Spectral gap of a quantum graph with 13 vertices and 16 wires

The wires are EG, HL of length 1; AB, AD, AF, DE, DI, FK, IM of length 2; BC, BD, CF, CJ, EH, GH, GI of length 4. The Hamiltonian is −d²/dx², with ψ continuous and outgoing slopes that add up to zero at each vertex, so λ₁ = 0. Bound the gap λ₂. Does an extra wire raise it or lower it?

Bounds are rounded outwards (lower ones down, upper ones up). Percentages and ratios come from the printed bounds.

Cutting CJ, FK, HL or IM disconnects the graph, so rearrangement compares it only with an interval of the same length 44 (Nicaise): λ₂ ≥ π²/1936 ≥ 0.00509.

From above, take ψ linear on each wire, with A = 2, B = 3, C = 7, D = −2, E = −5, F = 5, G = −6, H = −7, I = −4, J = 9, K = 5, L = −7, M = −4.

wire | ℓ | ∫ψ′² | ∫ψ | ∫ψ²
AB | 2 | 1/2 | 5 | 38/3
AD | 2 | 8 | 0 | 8/3
AF | 2 | 9/2 | 7 | 26
BC | 4 | 4 | 20 | 316/3
BD | 4 | 25/4 | 2 | 28/3
CF | 4 | 1 | 24 | 436/3
CJ | 4 | 1 | 32 | 772/3
DE | 2 | 9/2 | −7 | 26
DI | 2 | 2 | −6 | 56/3
EG | 1 | 1 | −11/2 | 91/3
EH | 4 | 1 | −24 | 436/3
FK | 2 | 0 | 10 | 50
GH | 4 | 1/4 | −26 | 508/3
GI | 4 | 1 | −20 | 304/3
HL | 1 | 0 | −7 | 49
IM | 2 | 0 | −8 | 32
all | 44 | 35 | −7/2 | 3542/3

With its mean removed, λ₂ ≤ 35/(3542/3 − (−7/2)²/44) = 528/17807 ≤ 0.02966.

On all such functions, ∫ψ′² − 0.027∫ψ² has the diagonal (1.446, 0.91, 0.642, 1.66, 1.687, 1.178, 1.419, 1.419, 1.178, 0.214, 0.482, 0.991, 0.482) and the off-diagonals −1.0045 for ℓ = 1, −0.509 for ℓ = 2 and −0.268 for ℓ = 4. Of its pivots 1.45, 0.731, 0.544, 1.16, 1.46, 0.599, 0.706, 1.07, 0.441, −0.059, 1.18, 0.076, 0.113, one is negative, so these functions' gap exceeds 0.027. The rest of a general ψ vanishes at the vertices, adds its energy without a cross term, and costs at least π²/16. By Cauchy–Schwarz, 1/λ₂ ≤ 1/0.027 + 16/π², so λ₂ ≥ 0.02586. Dividing the wires into equal elements, the same two arguments give:

length | nodes | lower | upper | width/upper | time
1 | 41 | 0.028146 | 0.028228 | 0.29% | 2 ms
1/2 | 85 | 0.028157 | 0.028178 | 0.075% | 4 ms
1/4 | 173 | 0.0281600 | 0.0281651 | 0.018% | 20 ms
1/8 | 349 | 0.0281606 | 0.0281620 | 0.0050% | 0.1 s

On a wire of length ℓ, a solution of energy k² is fixed by its end values, which allows an exact count. The number of levels below k² is Σ⌊kℓ/π⌋ plus the number of negative Gaussian pivots of the vertex matrix with diagonal Σ cot kℓ and off-diagonals −1/sin kℓ.

Here every kℓ is below π, so only the pivots count.

k | pivots, A to M | count
0.16781 | 8.60, 4.31, 3.18, 6.81, 8.67, 3.43, 4.13, 6.27, 2.33, −0.626, 5.16, 0.314, 0.00035 | 1
0.16782 | 8.60, 4.31, 3.18, 6.81, 8.67, 3.43, 4.13, 6.27, 2.33, −0.626, 5.16, 0.314, −0.0013 | 2

The count alone gives 0.0281601 ≤ λ₂ ≤ 0.0281636, and its lower bound is 5.5 times the first one. The elements' best lower and upper bounds are sharper, so in all 0.0281606 ≤ λ₂ ≤ 0.0281620.

An extra wire adds both a connection and some length. The same count is repeated for four of the 78 pairs of vertices, starting where the trial ψ differs most.

added | ℓ | trial ψ at its vertices | new λ₂ ≥ | new λ₂ ≤ | change of midpoint
HJ | 1 | −7, 9 | 0.059392 | 0.059393 | +111%
HJ | 3 | −7, 9 | 0.052440 | 0.052441 | +86%
HJ | 8 | −7, 9 | 0.041672 | 0.041673 | +48%
EK | 1 | −5, 5 | 0.042430 | 0.042432 | +51%
EK | 3 | −5, 5 | 0.038528 | 0.038529 | +37%
EK | 8 | −5, 5 | 0.033601 | 0.033603 | +19%
DH | 1 | −2, −7 | 0.033663 | 0.033664 | +20%
DH | 3 | −2, −7 | 0.031068 | 0.031069 | +10%
DH | 8 | −2, −7 | 0.027035 | 0.027036 | −4.0%
EL | 1 | −5, −7 | 0.028471 | 0.028472 | +1.1%
EL | 3 | −5, −7 | 0.026669 | 0.026670 | −5.3%
EL | 8 | −5, −7 | 0.022842 | 0.022843 | −19%

Among these, the largest rise is 111%, for HJ of length 1, and the largest fall is 19%, for EL of length 8.